The quadrupole polarizability of a Coulomb well with a repulsive 1/r² core, in two dimensions

One particle moves in the 2D continuum with H = −½∇² + V and V = 2/r² − 5/(2r). The positive function ψ = r² exp(−r) solves Hψ = Eψ with E = −1/2, and so is the ground state. For W = r² cos 2φ, bound α = 2⟨Wψ|(H − E)⁻¹|Wψ⟩/⟨ψ|ψ⟩ from both sides, using only averages in ψ. Bounds are rounded outwards. Widths are taken from the printed bounds; other table entries, intermediate steps and diagnostics use unrounded values.

As an exception, percentages come from the printed numbers.

The density ψ² has ⟨r²⟩ = 21/2, ⟨r³⟩ = 42, ⟨r⁴⟩ = 189, ⟨r⁵⟩ = 945 and ⟨r⁶⟩ = 10395/2. With u = rψ′/ψ, ⟨u²r²⟩ = 63, ⟨u²r³⟩ = 357 and ⟨u²r⁴⟩ = 4347/2, and by parts ⟨2urᵏ⟩ = −(k + 2)⟨rᵏ⟩. The angular factor Y = cos 2φ has mean square 1/2, and −r²∇²Y = 4Y.

For a trial response Fψ, the energy above E is ½⟨|∇F|²⟩, so Hylleraas's principle reads α ≥ ⟨4FW − |∇F|²⟩. With F = f(r)Y this is (1/2)⟨4fr² − f′² − 4f²/r²⟩. The best multiple of r² gives Kirkwood's α ≥ (1/2)×378²/84 = 1701/2 = 850.5. Adding r³ gives the matrix [84, 420; 420, 2457] and source v = (378, 1890), so f = 9r²/2 and α ≥ (1/2)×1701 = 1701/2 = 850.5.

From above, take any flow J that carries the induced charge, −∇·(ψ²J) = 2ψ²W. Then ⟨4FW − |∇F|²⟩ = ⟨|J|² − |J − ∇F|²⟩, so α ≤ ⟨|J|²⟩ (Thomson's principle), with no need for a gap. For J = aY r̂ + br∇Y, any a(r) fixes 4b = 2r³ + ra′ + (1 + 2u)a, and α ≤ (1/2)⟨a² + 4b²⟩. A purely angular flow gives α ≤ (1/2)⟨r⁶⟩ = 10395/4 ≈ 2599. For a = cr, the bound is (1/8)[20790 − 2×1512c + Bc²], with B = 4×63 − 8×(21/2) = 168. At c = 9 it is α ≤ 3591/4 ≈ 897.8. Two terms have B = [168, 798; 798, 4347] and the source 4v, so a = 306r/53 + 36r²/53 and α ≤ 183519/212 ≈ 865.66.

With n terms on each side (powers 2, 3, 1, 4, … in f, and one lower in a):
n | ms | α ≥ | α ≤ | width/α
1 | 0.7 | 850 | 898 | 5.6%
2 | 1 | 850 | 866 | 1.9%
3 | 3 | 862.334 | 862.365 | 0.0036%
4 | 5 | 862.350 | 862.362 | 0.0014%
6 | 12 | 862.3582 | 862.3608 | 0.00030%
8 | 15 | 862.35974 | 862.36053 | 9.2×10⁻⁵%
12 | 41 | 862.36030 | 862.36044 | 1.6×10⁻⁵%

Before rounding, the width is exactly ⟨|J − ∇F|²⟩. The flow accounts for 74% of it at n = 1 and 23% at n = 2. Kirkwood's value, 1701/2, is 1.4% too low. Read backwards with the last row, Unsöld's α ≤ 2⟨W²⟩/Δ limits the gap Δ from E to this channel's spectrum to at most 0.2192. The continuum is 1/2 above E, so the channel holds a bound state.